Ising triangular-lattice fragment of six spins with a mode that stretches one bond and shortens another

With Pauli matrices X, Y, Z, and no cut-off on the quanta, whose energy is the unit,
H = h + a†a + gV(a + a†), g = 0.6,
h = X₁ + X₂ + X₃ + X₄ + X₅ + X₆ + Z₁Z₂ + Z₂Z₃ + Z₂Z₆ + Z₃Z₄ + Z₃Z₅ + Z₄Z₅,
V = −Z₁Z₂ + Z₃Z₄.
Enclose the lowest energy E.

Bounds are rounded outwards (lower ones down, upper ones up). Gaps come from the printed numbers.

h has the lowest level −7.2661. With |A|² = A†A, dropping |a + gV|² leaves h − 0.36V² ≥ −7.985, where
V² = 2 − 2Z₁Z₂Z₃Z₄.
The bound ignores the commutators
C = [h, V] = 2i(Y₁Z₂ + Z₁Y₂ − Y₃Z₄ − Z₃Y₄),
D = [V, C] = −4(X₁ + X₂ + X₃ + X₄),
C†C = 16 + 8(X₁X₂ + X₃X₄) − 8(Y₁Z₂Y₃Z₄ + Y₁Z₂Z₃Y₄ + Z₁Y₂Y₃Z₄ + Z₁Y₂Z₃Y₄).

Eigenstates have ⟨[H, Va]⟩ = ⟨(C − V)a − gV²⟩ = 0. Adding cg times this and its adjoint turns the square into |a + g(1 − c)V − gcC|², and leaves h − g²[(1 + c²)V² − c(1 − c)D + c²C†C]. Its lowest level, a lower bound on E for any c, is at least −7.793 at c = 0.05, −7.674 at 0.1, −7.627 at 0.15, −7.654 at 0.2 and −7.764 at 0.25 (near the best of eleven values tried, 20 ms in all). For c = 0.15 the operator is
h − 0.3681V² + 0.0459D − 0.0081C†C = −0.8658 + 0.8164(X₁ + X₂ + X₃ + X₄) + X₅ + X₆ − 0.0648(X₁X₂ + X₃X₄) + Z₁Z₂ + Z₂Z₃ + Z₂Z₆ + Z₃Z₄ + Z₃Z₅ + Z₄Z₅ + 0.0648(Y₁Z₂Y₃Z₄ + Y₁Z₂Z₃Y₄ + Z₁Y₂Y₃Z₄ + Z₁Y₂Z₃Y₄) + 0.7362Z₁Z₂Z₃Z₄.

The adiabatic bound works with the coordinate q = (a + a†)/2 instead. The zero-point energy of an oscillator of frequency κ gives a†a ≥ (1 − κ²)q² − (1 − κ)/2, and what is left can be minimized at each q. The lowest level of h + 1.2qV is concave in q, so it lies above its chords, and its slope is at most 2.4 in size. At q = −1.4, −1.2, …, 1.4 it is at least −8.946, −8.584, −8.251, −7.954, −7.702, −7.501, −7.356, −7.267, −7.233, −7.253, −7.327, −7.454, −7.633, −7.861, −8.134. With κ = 0.4 the worst piece is −6.766 + 1.485q + 0.84q² − 0.3, at q ≈ −0.884, so E ≥ −7.723. A finer and wider grid gives −7.717 at κ = 0.4, and a coherent state at q = −0.5 gives E ≤ −7.343.

Ritz gives −7.423 with 1 quantum, −7.472 with 2, −7.4958 with 4 and −7.4975621 with 8. From below, E ≥ x if every 64×64 pivot Fₙ = h + n − x − (n + 1)g²VFₙ₊₁⁻¹V is positive, where a completed square shows Fₙ ≥ n/2 for large n. With that and Ritz at 19 quanta, E is in [−7.4975635, −7.4975634] (0.1 s). Relative to the shift from h's level (≈ 0.231) the gaps are 211% (square), 56% (commutator) and 95% (adiabatic).

uncertified means | h | V² | D | C†C
lowest level at c = 0 | −7.16 | 2.29 | 12.72 | 23.45
at c = 0.15 | −7.14 | 2.29 | 11.95 | 23.63
Ritz state, with ⟨a†a⟩ ≈ 0.26 | −7.01 | 2.22 | 11.40 | 26.40

As g varies, with the lower bounds on the left:
g | square | commutator (c) | adiabatic (κ) | E | coherent state
0.15 | −7.305 | −7.284 (0.15) | −7.317 (0.94) | [−7.276, −7.275] | −7.267
0.3 | −7.426 | −7.339 (0.15) | −7.395 (0.82) | [−7.308, −7.307] | −7.273
0.45 | −7.644 | −7.443 (0.15) | −7.513 (0.65) | [−7.371, −7.370] | −7.287
0.6 | −7.985 | −7.627 (0.15) | −7.717 (0.4) | [−7.498, −7.497] | −7.343
0.9 | −9.168 | −8.630 (0.1) | −8.923 (0.1) | [−8.494, −8.493] | −8.443
1.2 | −11.206 | −10.835 (0.05) | −11.220 (0.05) | [−10.745, −10.744] | −10.729